An acceptor in a spherical valence band

The Luttinger parameters are γ₁ = 1 and γ₂ = γ₃ = 0.25. With spin-3/2 matrices J, in effective atomic units, H = 0.8125p² − 0.25(p·J)² − 1/r. Enclose E, the second level with total angular momentum F = 3/2 and even parity, in the 3D continuum.

Bounds are rounded outwards (lower ones down, upper ones up), and each ε up to which W ≥ 0 is proved is rounded down. Gaps and percentages come from the printed numbers.

The bands' inverse masses are 0.5 and 1.5. The kinetic energy is ½p·Gp for a 12×12 matrix G, whose symmetric choice has eigenvalues 0 (×4), 1.25 (×6) and 2.25 (×2). The momenta commute, so ½iε_abc J_c can be added to G_ab for free, which makes them 0.5 (×10) and 3.5 (×2).

The kinetic energy is at least 0.25p², and the sector's second Coulomb level has n = 2, so E ≥ −1/(2·0.5·2²) ≥ −0.2500.

To prove E ≥ ε, show that H − ε has at most one negative eigenvalue. For a share t of the kinetic energy, write H − ε = [t(p² + λ²)/2 − 1/r] + W. The bracket is diagonal in the Sturmians, which are Coulomb functions with the common exponent λ and ⟨1/r⟩ = 1. Its entries are tλn − 1, with n = radial nodes + ℓ + 1, so only the first few are negative. W is a sum of squares ‖Xψ‖². Projecting each Xψ on a few Sturmians can only lower it, and leaves a finite matrix (Bazley–Fox).

Take t = 0.49, λ = 0.87 and ε = −0.1855, so that W = ½p·(G − 0.49)p + 0.0000595. Drop the last term, which is positive. Let c₁ to c₁₀ be ψ's coefficients on (nℓ) = 1s, 2s, 3s, 3d, 4s, 4d, 5s, 5d, 6s, 6d. The bracket is nonnegative on all others, and on these it gives
  −0.5737c₁² − 0.1474c₂² + 0.2789c₃² + 0.2789c₄² + 0.7052c₅² + 0.7052c₆² + 1.1315c₇² + 1.1315c₈² + 1.5578c₉² + 1.5578c₁₀².
Projected on n ≤ 5, the term in p·(G − t)p adds
  0.21551(c₁ + (31√2/68)c₂ − (3√3/34)c₃ + 1.6583c₄ − (4/17)c₅ + 0.90268c₆ − (5√5/34)c₇ + 0.60313c₈ − (5√6/68)c₉ + 0.29547c₁₀)²
  + 0.30341(c₂ + (25√6/93)c₃ − 0.20414c₄ − (8√2/31)c₅ + 1.4001c₆ − (5√10/31)c₇ + 0.93550c₈ − (5√3/31)c₉ + 0.45830c₁₀)²
  + 0.35782(c₃ − (5√10/51)c₄ + (3√3/10)c₅ − (√15/17)c₆ − (√15/5)c₇ + (5√210/51)c₈ − (3√2/10)c₉ + (2√35/17)c₁₀)²
  + 0.025627(c₄ + 0.38399c₆ − 0.064823c₈ − 0.031756c₁₀)²
  + 0.33278(c₅ − (10√5/51)c₆ − (√6/3)c₉ + 1.3395c₁₀)²
  + 0.028360(c₆ + 0.39947c₈ − 0.082700c₁₀)²
  + 0.025753(c₈ + (√6/4)c₁₀)²
  + 0.015012(c₁₀)².
The sum has the diagonal −0.358, 0.246, 0.773, 0.944, 1.19, 1.59, 1.45, 2.23, 1.87, 2.44. Eliminating c₁₀ down to c₁ gives the pivots 2.44, 1.76, 2.09, 1.29, 1.50, 0.957, 0.893, 0.476, 0.0025, −0.865. With only one negative pivot, E ≥ −0.1855.

Now every square is projected on n ≤ N + 1. The upper bound is Rayleigh–Ritz's on n ≤ N, with its own λ, and both are checked in interval arithmetic.
N | functions | λ | t | lower | upper | gap/binding | seconds, given λ
2 | 2 | 0.9 | 0.48 | −0.198 | −0.125 | 0.41 | 0.05
3 | 4 | 0.85 | 0.498 | −0.191 | −0.146 | 0.25 | 0.05
5 | 8 | 0.85 | 0.498 | −0.1821 | −0.1754 | 0.037 | 0.05
7 | 12 | 0.85 | 0.49 | −0.1804 | −0.17796 | 0.014 | 0.05
10 | 18 | 0.85 | 0.49 | −0.17943 | −0.17864 | 0.0044 | 0.06
14 | 26 | 0.85 | 0.49 | −0.17905 | −0.178747 | 0.0017 | 0.06
20 | 38 | 0.85 | 0.49 | −0.17888 | −0.178771 | 6.1e-4 | 0.07
28 | 54 | 0.85 | 0.49 | −0.178815 | −0.1787745 | 2.3e-4 | 0.09
40 | 78 | 0.85 | 0.49 | −0.178790 | −0.1787752 | 8.3e-5 | 0.1
56 | 110 | 0.85 | 0.49 | −0.1787809 | −0.1787753 | 3.1e-5 | 0.2
80 | 158 | 0.85 | 0.49 | −0.1787773 | −0.1787753 | 1.1e-5 | 0.5
The binding energy obeys 0.1787753 ≤ −E ≤ 0.1787773, and relative gaps use its lower end. The earlier lower bounds fall short of the best upper one by 40% (heaviest mass) and 3.8% (the worked projection).

At N = 80 and λ = 0.85, a small t leaves more Sturmians with tλn < 1, and a large t makes W ≥ 0 fail sooner:
t | 1/(tλ) | W ≥ 0 is proved up to ε = | lower
0.05 | 23.5 | −0.0181 | −0.178863
0.1 | 11.8 | −0.0362 | −0.178807
0.3 | 3.92 | −0.1084 | −0.1787819
0.49 | 2.40 | −0.1771 | −0.1787773

The best Ritz function's moments (uncertified) are ⟨1/r⟩ ≈ 0.358, ⟨r⟩ ≈ 4.16 and ⟨p²⟩ ≈ 0.630. The weights of ℓ = 0 and 2 are 0.9055 and 0.0945.

Other levels, bounded the same way:
sector | level | lower | upper | level − E ≥ | ≤
F = 3/2, odd | 1 | −0.23405 | −0.23403 | −0.05528 | −0.05525
F = 5/2, odd | 1 | −0.15631 | −0.15629 | 0.02246 | 0.02249
F = 5/2, even | 1 | −0.10229 | −0.10228 | 0.07648 | 0.07650
F = 3/2, even | 1 | −0.64930 | −0.64926 | −0.47053 | −0.47048

Varying a factor on γ₂ and γ₃:
factor | binding at least | at most
0.3 | 0.12900 | 0.12902
0.6 | 0.14176 | 0.14179
0.9 | 0.16652 | 0.16654
1 | 0.17877 | 0.17878